Bottom of the lowest band, from local energies, in a one-dimensional lattice with a centre of inversion

A particle in the infinite continuum has H = −∇² + V, where

V = −3 C₁ + 5 C₂
C₁ = cos 4x
C₂ = cos 5x

Here x is the position times the lattice's wave number b, and energies are in units of ħ²b²/2m. Bound the least energy E₀, which is measured from V's mean.

Bounds are rounded outwards (lower ones down, upper ones up). Percentages come from the printed numbers.

Term by term, V ≥ v = −(3×1 + 5×1) = −8. To improve on E₀ ≥ −8, write H = (∇ + ∇S)†·(∇ + ∇S) + ε, with S real and periodic. Here ε = V + ∇²S − |∇S|² is the local energy of exp(−S). The first term is nonnegative and annihilates exp(−S), so min ε ≤ E₀ ≤ max ε (Barta).

Build S from C₁ and C₂. Each symmetrized wave C below has −∇²C = tC, so its coefficient in ∇Cᵢ·∇Cⱼ is that in CᵢCⱼ times (tᵢ + tⱼ − t)/2.

wave | t | size at most
C₁ | 16 | 1
C₂ | 25 | 1
C₃ = cos x | 1 | 1
C₄ = cos 8x | 64 | 1
C₅ = cos 9x | 81 | 1
C₆ = cos 10x | 100 | 1

C₁² = 1/2 + (1/2) C₄, so |∇C₁|² = 8 − 8 C₄
C₁C₂ = (1/2) C₃ + (1/2) C₅, so ∇C₁·∇C₂ = 10 C₃ − 10 C₅
C₂² = 1/2 + (1/2) C₆, so |∇C₂|² = 25/2 − (25/2) C₆

For S = s₁C₁ + s₂C₂, ε has mean −8 s₁² − 12.5 s₂², and its terms include C₁ times −3 − 16 s₁ and C₂ times 5 − 25 s₂.

The coefficients −0.1875 and 0.2 would make ∇²S cancel V. Tuned for a term-by-term estimate, S = −0.18 C₁ + 0.2 C₂ gives
ε = −0.7592 − 0.12 C₁ + 0.72 C₃ + 0.2592 C₄ − 0.72 C₅ + 0.5 C₆.
The waves add up to at most 2.320 in size, so E₀ ≥ −3.08.

Tuned for the true minimum, S = −0.17 C₁ + 0.15 C₂ gives
ε = −0.51245 − 0.28 C₁ + 1.25 C₂ + 0.51 C₃ + 0.2312 C₄ − 0.51 C₅ + 0.28125 C₆.
Subdivision proves −2.20 ≤ ε ≤ 1.5 everywhere.

Since min ε is concave in S, it can be maximized numerically, and then proved by subdivision. The listed waves join S in order of their terms' sizes in the last ε above. The shortfall is measured from the upper end of −1.0076 ≤ E₀ ≤ −1.0075, which Ritz's method and a Schur complement give in 55 fully symmetric functions (the ground state is positive, so it has that symmetry).

waves in S | rounded coefficients of C₁, C₂ | E₀ ≥ | relative shortfall | time
C₁ and C₂ | −0.17, 0.15 | −2.20 | 118% | 13 ms
+ C₃, C₅ | −0.20, 0.17 | −1.48 | 47% | 14 ms
+ C₄, C₆ | −0.22, 0.16 | −1.35 | 34% | 11 ms
+ 6 more from the previous row's ε | −0.20, 0.18 | −1.067 | 5.9% | 16 ms

Add one wave to C₁ and C₂ and optimize again. C₃ with a rounded coefficient of 0.60 gives E₀ ≥ −1.94 (removing 22% of the shortfall), C₄ with 0.011 gives −1.84 (30%), C₅ with −0.013 gives −1.52 (57%) and C₆ with 0.0080 gives −1.70 (42%).

Second-order perturbation theory gives −3²×(1/2)/16 − 5²×(1/2)/25 ≈ −0.7813, which is provably too high, by about 22% of |E₀|.